Lower bounds from spin-reflection positivity for tetradecaheptaene in the Pariser–Parr–Pople model

The molecule is C₁₄H₁₆, with the SMILES C=CC=CC=CC=CC=CC=CC=C. Its 14 carbons, numbered in that order, have one π orbital each, and the 13 bonds are 1–2–…–14. The Hamiltonian is H = −Σ tᵢⱼhᵢⱼ + U Σ nᵢ↑nᵢ↓ + Σ Vᵢⱼ(nᵢ − 1)(nⱼ − 1), where hᵢⱼ = Σσ (c†ᵢσ cⱼσ + h.c.) hops along a bond. The hopping tᵢⱼ is 2.2 eV on 2–3, 4–5, 6–7, 8–9, 10–11 and 12–13, and 2.6 eV on the other bonds, with U = 8 eV. The geometry is idealized as flat, with bonds of 1.4 Å and 120° angles; 1–2–3–4, 2–3–4–5, 3–4–5–6, 4–5–6–7, 5–6–7–8, 6–7–8–9, 7–8–9–10, 8–9–10–11, 9–10–11–12, 10–11–12–13 and 11–12–13–14 are trans. The last sum has each pair of atoms once. At r Å apart, Vᵢⱼ is the screened form U/(2√(1 + 0.6117r²)) rounded to 0.01 eV, which at the shortest distances gives 2.70 eV at 1.40 Å, 1.87 eV at 2.42 Å and 1.31 eV at 3.70 Å.

E(M) is the lowest energy of this finite lattice model with 14 π electrons and Sᶻ = M, that is, with total spin at least M. We certify these energies and the spin gap.

Bounds are rounded outwards (lower ones down, upper ones up), unless marked ≈. Differences and percentages come from the printed numbers, and errors marked < are rounded up.

Atoms 1, 3, 5, 7, 9, 11 and 13 form one sublattice, against seven in the other, and we start from half the difference, M = 0. Exchange particles and holes for the down spins, with a sign on one sublattice. A state becomes a 3432×3432 matrix W, indexed by the occupations a of seven up electrons and b of seven down holes. H acts as L(W) = TW + WT + D∘W, where T is the spinless hopping, ∘ multiplies entries, and D(a, b) = ½Σᵢⱼ Vᵢⱼ(aᵢ − bᵢ)(aⱼ − bⱼ) with Vᵢᵢ = 8 eV. Moving one electron from atom 1 to 2 costs D = 8 − 2.7 = 5.3 eV. The matrix V has no eigenvalue below 4.84 eV, so the cross term −a·Vb is minus a Gram matrix.

Replacing a Hermitian W by |W| can't raise that term and changes no other, so some lowest state has W₀ ⪰ 0 (Lieb). If W ≻ 0 and L(W) ⪰ eW, then E(0) tr(W₀W) = tr(W₀L(W)) ≥ e tr(W₀W). This matrix form of Barta's bound needs only 3432×3432 factorizations for 11,778,624 amplitudes. The Hückel levels are ±4.697, ±4.393, ±3.902, ±3.247, ±2.463, ±1.601 and ±0.779 eV. W = 1 has L(W) = 2T, so the lowest seven give e ≈ 2×(−21.082) = −42.164 eV. The best determinant found gives −23.53943 eV and a converged Lanczos vector −26.65919 eV. Errors below are measured from the latter, as shares of the correlation energy between the two, 3.11976 eV.

The matrix exp(−βT) is a projected spin-density-wave state, and multiplying its entries by exp(−gD), a Jastrow factor, keeps it positive (β and g are in 1/eV). With tr W² = 1 and δ = 10⁻⁷ added to the diagonal, the largest e and the Rayleigh quotient bracket E(0) (a dash is below −100):

β | g = 0 | g = 0.05 | g = 0.07
0.4 | [–, −24.2] | [−28.1, −24.5] | [−28.4, −24.0]
0.7 | [–, −23.8] | [−51, −25.94] | [−32.0, −26.14]
2 | [–, −22.9] | [–, −25.66] | [−89, −26.13]

The best lower bound here, at β = 0.4 and g = 0.05, errs by 46%, and the best upper bound, at β = 0.7 and g = 0.07, by 17%. Lanczos vectors grown from W = 1 needn't be positive, so δ is tuned for their lower bounds.

steps | least eigenvalue of W | δ | E(0) ≥ | error | E(0) ≤ | error
8 | −0.01 | 0.03 | −29.32 | 85% | −25.281 | 44%
16 | −0.005 | 0.1 | −36.10 | 303% | −26.646 | 0.42%
32 | −4×10⁻⁶ | 10⁻⁴ | −29.78 | 100% | −26.65919 | <0.0004%

After 87 Lanczos steps, W's eigenvalues begin 0.826, 0.258, 0.227, 0.198 and 0.175, and 566 of the 3432 are below 10⁻⁷. With δ = 10⁻¹⁰ it proves −26.65922 ≤ E(0) ≤ −26.65919 eV, in 360 s. Other sectors go the same way.

M | size of W | free electrons | E(M) ≥ | E(M) ≤ | E(M) − E(M − 1)
0 | 3432 | −42.164 | −26.6593 | −26.6591 | –
1 | 3003 | −40.606 | −25.3016 | −25.3015 | [1.3575, 1.3578]
2 | 2002 | −37.404 | −23.0672 | −23.0671 | [2.2343, 2.2345]
3 | 1001 | −32.478 | −19.7806 | −19.7805 | [3.2865, 3.2867]
4 | 364 | −25.984 | −15.5957 | −15.5956 | [4.1848, 4.1850]
5 | 91 | −18.180 | −10.7404 | −10.7403 | [4.8552, 4.8554]
6 | 14 | −9.394 | −5.4714 | −5.4713 | [5.2689, 5.2691]
7 | 1 | 0.000 | 0.0000 | 0.0000 | [5.4713, 5.4714]

So the ground state is a singlet, and the lowest state of higher spin is 1.3575 to 1.3578 eV above it, against 1.558 eV for free electrons.